Ground-state phase diagram of the hard-core lattice gas on the square lattice

The infinite square lattice consists of the integer points (x, y), with metric R² = x² + y². Each site has an occupation n = 0 or 1, and H = Σ V nᵢnⱼ − Σ μ nᵢ, counting each pair once, with couplings labelled by symmetry class. No two particles may form a pair of class 1, 2, 3, 4 or 5.

class | R² | example | pairs per site
1 | 1 | (0,0) to (1,0) | 2
2 | 2 | (0,0) to (1,1) | 2
3 | 4 | (0,0) to (2,0) | 2
4 | 5 | (0,0) to (2,1) | 4
5 | 8 | (0,0) to (2,2) | 2
6 | 9 | (0,0) to (3,0) | 2
7 | 10 | (0,0) to (3,1) | 4

Bound the ground-state energy per site, E₀, for all real V₆, V₇ and μ.

With spatial averages θ = ⟨n⟩ and P = ⟨nᵢnⱼ⟩, the energy per site is E = −μθ + 2V₆P₆ + 4V₇P₇. An inequality that holds in every state of a small cluster can be averaged over all the cluster's symmetry images. That makes it a linear constraint on these moments in any configuration, periodic or not. Below, a, b, c, … are the values on a cluster's sites, in order, and brackets give the classes of their pairs.

On the 4-site cluster a (0,−1), b (0,0), c (3,0), d (0,1) [ab, ad, bd excluded; bc in class 6; ac, cd in 7], the integer N = a+b−c+d has ⟨N⟩ = 2θ and ⟨N²⟩ = 4θ − 2P₆ − 4P₇, so N(N−1) ≥ 0 gives L₁ = θ − P₆ − 2P₇ ≥ 0.
On the 12-site cluster a (0,−1), b (1,−1), c (−1,0), d (0,0), e (1,0), f (2,0), g (−1,1), k (0,1), l (1,1), m (2,1), o (0,2), p (1,2) [58 pairs excluded; ao, bp, cf, gm in 6; ap, bo, cm, fg in 7], N = a+b+c+d+e+f+g+k+l+m+o+p has ⟨N⟩ = 12θ and ⟨N²⟩ = 12θ + 8P₆ + 8P₇, so (N−1)(N−2) ≥ 0 gives L₂ = 1 − 12θ + 4P₆ + 4P₇ ≥ 0.
On a (0,−1), b (1,−1), c (2,−1), d (−1,0), e (0,0), f (1,0), g (2,0), k (−1,1), l (0,1), m (1,1), o (2,1), p (0,2), r (1,2), s (2,2), add these lines, whose means follow the arrows:
  −(a + b + d + e + f + g + k + l + m + o + p + r) → −12θ
  ap + br + dg + ko − cs → 3P₆
  ar + bp + cd + do + gk + ks → 6P₇
Over 34 allowed states the least sum is −1, so L₃ = 1 − 12θ + 3P₆ + 6P₇ ≥ 0.

These, with the obvious P₆ ≥ 0 and P₇ ≥ 0, enclose a polytope with 5 vertices. As E is linear, its least value at a vertex bounds E₀ from below.

vertex | k with Lₖ = 0 | θ | P₆ | P₇ | E
I | 1 | 0 | 0 | 0 | 0
II | 1, 3 | 1/9 | 1/9 | 0 | (2V₆ − μ)/9
III | 1, 2, 3 | 1/9 | 1/18 | 1/36 | (V₆ + V₇ − μ)/9
IV | 1, 2 | 1/10 | 0 | 1/20 | (2V₇ − μ)/10
V | 2, 3 | 1/12 | 0 | 0 | −μ/12

Periodic structures realize these:
I: the empty lattice.
II: particles only at (0,0), with periods (3,0), (0,3) (9-site 3×3 cell).
III: particles only where 3x − y ≡ 0 mod 9 (9-site cell).
IV: particles only where 3x − y ≡ 0 mod 10 (10-site √10×√10 cell).
V: particles only where 3x + 2y ≡ 0 mod 12 (12-site cell).

As all 5 are realized, the bound is always exact. A realized vertex is a ground state wherever no adjacent vertex (in brackets) is lower:
I: 2V₆ ≥ μ (II), 2V₇ ≥ μ (IV), μ ≤ 0 (V).
II: μ ≥ 2V₆ (I), V₇ ≥ V₆ (III), μ ≥ 8V₆ (V).
III: V₆ ≥ V₇ (II), 8V₇ + μ ≥ 10V₆ (IV), μ ≥ 4V₆ + 4V₇ (V).
IV: μ ≥ 2V₇ (I), 10V₆ ≥ 8V₇ + μ (III), μ ≥ 12V₇ (V).
V: μ ≥ 0 (I), 8V₆ ≥ μ (II), 4V₆ + 4V₇ ≥ μ (III), 12V₇ ≥ μ (IV).

The last table starts from the box in which each moment has its own range, and admits the Lₖ by cluster size. It counts the region's vertices and those that a structure realizes. The searches whose results were kept took 0.2 s, with candidate clusters and inequalities already listed.

inequalities | vertices | realized | relative volume
none | 8 | 1 | 12300
up to 4 sites | 4 | 1 | 1020
up to 12 sites | 4 | 3 | 1.07
up to 14 sites | 5 | 5 | 1.00